Proving Temple's hypothesis for ¹A₁, ³A₁ and ³B₂ in LiH₃⁴⁺ (triangle with a long tail, R = 1.5 bohr)

Two electrons move in the continuum around fixed nuclei: H(1), H(2) and Li form an equilateral triangle of side R, and H(3) is a distance 2R beyond Li, on the line from the triangle's centre, where R = 1.5. In atomic units Ĥ = h₁ + h₂ + 1/r₁₂, with h = −∇²/2 − 1/r_H(1) − 1/r_H(2) − 3/r_Li − 1/r_H(3). Energies omit the nuclear repulsion, 1/1.5 + 2·3/1.5 + 3/3 + 2·1/4.364 ≈ 6.125. The point group is C2v, with H(1) at (0, 0.75, −1.37), H(2) at (0, −0.75, −1.37), Li at (0, 0, −0.07) and H(3) at (0, 0, 2.93). In each of the sectors ¹A₁ (totally symmetric), ³A₁ and ³B₂ (transforming like y), the levels are E₀ ≤ E₁ ≤ …, with each multiplet counted once. How much repulsion must a bound on E₁ keep for Temple's inequality to bound E₀?

Bounds are rounded outwards (lower ones and ρ down, upper ones up). Gaps and widths come from the printed numbers, and the gaps are rounded up.

For a normalized ψ of K symmetrized correlated Gaussians, λ = ⟨Ĥ⟩ is an upper bound and r = (Ĥ − λ)ψ is the residual. If λ < ρ ≤ E₁, then (Ĥ − E₀)(Ĥ − ρ) ≥ 0, which gives Temple's E₀ ≥ λ − ‖r‖²/(ρ − λ). Even with half its kinetic energy, h is certified to stay above −11.9. So with T the electrons' kinetic energy and any s > 0, Ĥ + c ≥ (T + s)/2 for c = 23.8 + s/2. Dividing the product by Ĥ + c discounts the residual's short wavelengths, and gives the weighted bound E₀ ≥ λ − μ(ρ + c)/(ρ − λ) for a certified μ ≥ 2⟨r|(T + s)⁻¹|r⟩. Both norms are rounded up far enough to cover the rounding of λ.

The states of h below −0.84 are counted by the eigenvalues above 1 of its Birman–Schwinger kernel. Expanding that in 2024 Sturmians, with a bound on the rest, shows that eigenvalue number 31 is at most 0.986, so there are only 30: 13×a₁ + 7×b₂ + 7×b₁ + 3×a₂. Gaussian orbitals |i⟩ approximate those, and 5×a₁ + 2×b₂ + 2×b₁ + a₂ more, marked °, allow for correlation. Bounds on their residuals prove h ≥ Σ eᵢ|i⟩⟨i| − 0.84(1 − P), where P projects on all 40. These are the main ones used below, with their radius about the centre of charge, their mean inverse distance from each kind of centre (which shows where they sit) and their e:

orbital | √⟨r²⟩ | ⟨1/r_H(1)⟩ | ⟨1/r_Li⟩ | ⟨1/r_H(3)⟩ | e
1a₁ | 0.592 | 0.68 | 2.98 | 0.33 | −6.189
2a₁ | 1.60 | 1.10 | 0.91 | 0.25 | −3.283
1b₂ | 1.58 | 0.85 | 0.82 | 0.27 | −2.775
3a₁ | 1.9 | 0.41 | 0.80 | 0.52 | −2.395
4a₁ | 2.7 | 0.38 | 0.49 | 0.81 | −1.866
2b₂ | 2.1 | 0.67 | 0.62 | 0.31 | −1.847
5a₁ | 2.7 | 0.57 | 0.59 | 0.35 | −1.691
7a₁ | 3.1 | 0.43 | 0.49 | 0.40 | −1.475
3b₂ | 3.1 | 0.40 | 0.47 | 0.28 | −1.435
8a₁ | 3.5 | 0.31 | 0.37 | 0.40 | −1.200
4b₂ | 3.4 | 0.38 | 0.35 | 0.39 | −1.190
5b₂ | 4.0 | 0.35 | 0.33 | 0.22 | −1.020
11a₁ | 4.7 | 0.32 | 0.34 | 0.23 | −0.979
8b₂° | 2.6 | 1.25 | 0.58 | 0.25 | −0.540
17a₁° | 2.5 | 0.62 | 1.14 | 0.54 | −0.183
18a₁° | 2.3 | 0.60 | 2.69 | 0.51 | 0.116

Without repulsion a configuration has its bare energy, the sum of its e. A state with an electron outside P is only known to lie above −6.189 − 0.84 = −7.029, a ceiling on every bound from these orbitals. Bazley's projection restores part of the repulsion: by Cauchy–Schwarz, 1/r₁₂ is at least the operator that is (Q r₁₂ Q)⁻¹ on a set Q of configurations and 0 elsewhere, so that replacement lowers every level. A bound is set either by an eigenvalue of the matrix inside Q or by something left outside. Q starts from the lowest two configurations. Each later step adds the lowest one outside if that holds the bound down, and otherwise the one that gains most at that step. The first few give a certificate: with their bare energies D on a diagonal and a rounded matrix M ≥ Q r₁₂ Q, completing squares in D + M⁻¹ − x leaves as many negative ones as there are eigenvalues below x. That is done with the exact M⁻¹ and shown rounded, without terms under 0.0005, and rounding M and x can leave it a little below the table's row for the same configurations. The conclusions use each table's last row, and not these short certificates. Each table also shows how far below λ the two bounds on E₀ fall with that ρ, rounded up.

¹A₁ has 18·19/2 (a₁⊗a₁) + 9·10/2 (b₂⊗b₂) + 9·10/2 (b₁⊗b₁) + 4·5/2 (a₂⊗a₂) = 271 configurations. With K = 256 (96 s), λ = −10.66021268, ‖r‖² = 0.281, s = 5, c = 26.3 and μ = 7.07×10⁻⁷.

added to Q | its bare energy | ρ set by | ρ | ρ − λ | Temple gap | weighted gap
nothing |  | 1a₁ 2a₁ | −9.472 | 1.18821268 | 0.237 | 0.00001002
(1a₁)² | −6.189 − 6.189 = −12.378 | 1a₁ 2a₁ | −9.472 | 1.18821268 | 0.237 | 0.00001002
1a₁ 2a₁ | −6.189 − 3.283 = −9.472 | Q's matrix | −8.763 | 1.89721268 | 0.149 | 0.00000654
1a₁ 5a₁ | −6.189 − 1.691 = −7.880 | Q's matrix | −8.741 | 1.91921268 | 0.147 | 0.00000647
1a₁ 18a₁° | −6.189 + 0.116 = −6.073 | Q's matrix | −8.733 | 1.92721268 | 0.146 | 0.00000645
1a₁ 17a₁° | −6.189 − 0.183 = −6.372 | Q's matrix | −8.724 | 1.93621268 | 0.146 | 0.00000642
1a₁ 11a₁ | −6.189 − 0.979 = −7.168 | Q's matrix | −8.712 | 1.94821268 | 0.145 | 0.00000639
all 271 |  | Q's matrix | −8.662 | 1.99821268 | 0.141 | 0.00000625

Dropping the repulsion already gives ρ > λ. For the first three, with x = −8.743:

rows of M | rows of M⁻¹, to four decimals | diagonal of D + M⁻¹ − x
0.736  −0.162  −0.025 | 1.3962  0.1644  0.0401 | −2.2388
−0.162  1.469  −0.383 | 0.1644  0.7291  0.1160 | 0.0001
−0.025  −0.383  2.443 | 0.0401  0.1160  0.4279 | 1.2909

The quadratic form is about −2.239(v₁ − 0.073v₂ − 0.018v₃)² + 1.292(v₃ + 0.092v₂)² + 0.0012v₂². Outside Q nothing is below 1a₁ 3a₁ at −8.584, so E₁ ≥ −8.743, against the table's −8.741.

³A₁ has 18·17/2 (a₁⊗a₁) + 9·8/2 (b₂⊗b₂) + 9·8/2 (b₁⊗b₁) + 4·3/2 (a₂⊗a₂) = 231 configurations. With K = 256 (93 s), λ = −8.7610663, ‖r‖² = 0.272, s = 5, c = 26.3 and μ = 3.64×10⁻⁶.

added to Q | its bare energy | ρ set by | ρ | ρ − λ | Temple gap | weighted gap
nothing |  | 1a₁ 3a₁ | −8.584 | 0.1770663 | 1.54 | 0.0003642
1a₁ 2a₁ | −6.189 − 3.283 = −9.472 | 1a₁ 3a₁ | −8.584 | 0.1770663 | 1.54 | 0.0003642
1a₁ 3a₁ | −6.189 − 2.395 = −8.584 | 1a₁ 4a₁ | −8.055 | 0.7060663 | 0.386 | 0.0000941
1a₁ 4a₁ | −6.189 − 1.866 = −8.055 | Q's matrix | −8.053 | 0.7080663 | 0.385 | 0.0000939
1a₁ 7a₁ | −6.189 − 1.475 = −7.664 | Q's matrix | −8.044 | 0.7170663 | 0.380 | 0.0000927
1a₁ 8a₁ | −6.189 − 1.200 = −7.389 | Q's matrix | −8.042 | 0.7190663 | 0.379 | 0.0000925
1a₁ 18a₁° | −6.189 + 0.116 = −6.073 | Q's matrix | −8.039 | 0.7220663 | 0.377 | 0.0000921
all 231 |  | Q's matrix | −8.016 | 0.7450663 | 0.366 | 0.0000894

Dropping the repulsion already gives ρ > λ. For the first three, with x = −8.053:

rows of M | rows of M⁻¹, to four decimals | diagonal of D + M⁻¹ − x
1.581  −0.068  −0.038 | 0.6339  0.0250  0.0123 | −0.7851
−0.068  1.886  −0.324 | 0.0250  0.5428  0.0677 | 0.0118
−0.038  −0.324  2.612 | 0.0123  0.0677  0.3914 | 0.3894

The quadratic form is about −0.785(v₁ − 0.032v₂ − 0.016v₃)² + 0.390(v₃ + 0.175v₂)² + 0.0006v₂². Outside Q nothing is below 1a₁ 5a₁ at −7.880, so E₁ ≥ −8.053.

³B₂ has 18·9 (a₁⊗b₂) + 9·4 (b₁⊗a₂) = 198 configurations. With K = 256 (98 s), λ = −8.253274, ‖r‖² = 0.297, s = 5, c = 26.3 and μ = 5.37×10⁻⁶.

added to Q | its bare energy | ρ set by | ρ | ρ − λ | Temple gap | weighted gap
nothing |  | 1a₁ 2b₂ | −8.036 | 0.217274 | 1.37 | 0.000452
1a₁ 1b₂ | −6.189 − 2.775 = −8.964 | 1a₁ 2b₂ | −8.036 | 0.217274 | 1.37 | 0.000452
1a₁ 2b₂ | −6.189 − 1.847 = −8.036 | 1a₁ 3b₂ | −7.624 | 0.629274 | 0.472 | 0.000160
1a₁ 3b₂ | −6.189 − 1.435 = −7.624 | Q's matrix | −7.533 | 0.720274 | 0.413 | 0.000140
1a₁ 5b₂ | −6.189 − 1.020 = −7.209 | Q's matrix | −7.524 | 0.729274 | 0.408 | 0.000139
1a₁ 8b₂° | −6.189 − 0.540 = −6.729 | Q's matrix | −7.519 | 0.734274 | 0.405 | 0.000138
1a₁ 4b₂ | −6.189 − 1.190 = −7.379 | Q's matrix | −7.517 | 0.736274 | 0.404 | 0.000137
all 198 |  | Q's matrix | −7.505 | 0.748274 | 0.397 | 0.000135

Dropping the repulsion already gives ρ > λ. For the first three, with x = −7.534:

rows of M | rows of M⁻¹, to four decimals | diagonal of D + M⁻¹ − x
1.581  −0.147  −0.386 | 0.6590  0.0531  0.0882 | −0.7710
−0.147  2.007  −0.109 | 0.0531  0.5035  0.0255 | 0.0015
−0.386  −0.109  2.951 | 0.0882  0.0255  0.3513 | 0.2613

The quadratic form is about −0.771(v₁ − 0.069v₂ − 0.114v₃)² + 0.271(v₃ + 0.116v₂)² + 0.0015v₂². Outside Q nothing is below 1a₁ 4b₂ at −7.379, so E₁ ≥ −7.534, against the table's −7.533.

Below, E₀ is enclosed by λ and the smallest gap. Separate Ritz calculations bound E₁ from above. The width of E₀'s enclosure is given relative to the ionization energy (the ion's ground energy, from a separate trial function, less this level's upper bound: −6.181 + 10.660 = 4.479 for ¹A₁, −6.181 + 8.761 = 2.580 for ³A₁, −6.181 + 8.253 = 2.072 for ³B₂).

sector | leading configurations of E₀ → E₁ (uncertified) | E₀ | width | E₁ | E₁ − E₀
¹A₁ | (1a₁)² (96%) → 1a₁ 2a₁ (94%) | [−10.66021893, −10.66021268] | 0.00014% | [−8.662, −8.603] | [1.998, 2.058]
³A₁ | 1a₁ 2a₁ (98%) → 1a₁ 3a₁ (91%) | [−8.7611557, −8.7610663] | 0.0035% | [−8.016, −7.998] | [0.745, 0.764]
³B₂ | 1a₁ 1b₂ (97%) → 1a₁ 2b₂ (92%) | [−8.253409, −8.253274] | 0.0065% | [−7.505, −7.475] | [0.748, 0.779]

The lowest triplet is ³A₁, as the same methods give ³B₂ ≥ −8.253409, ³B₁ ≥ −8.020 and ³A₂ ≥ −7.273.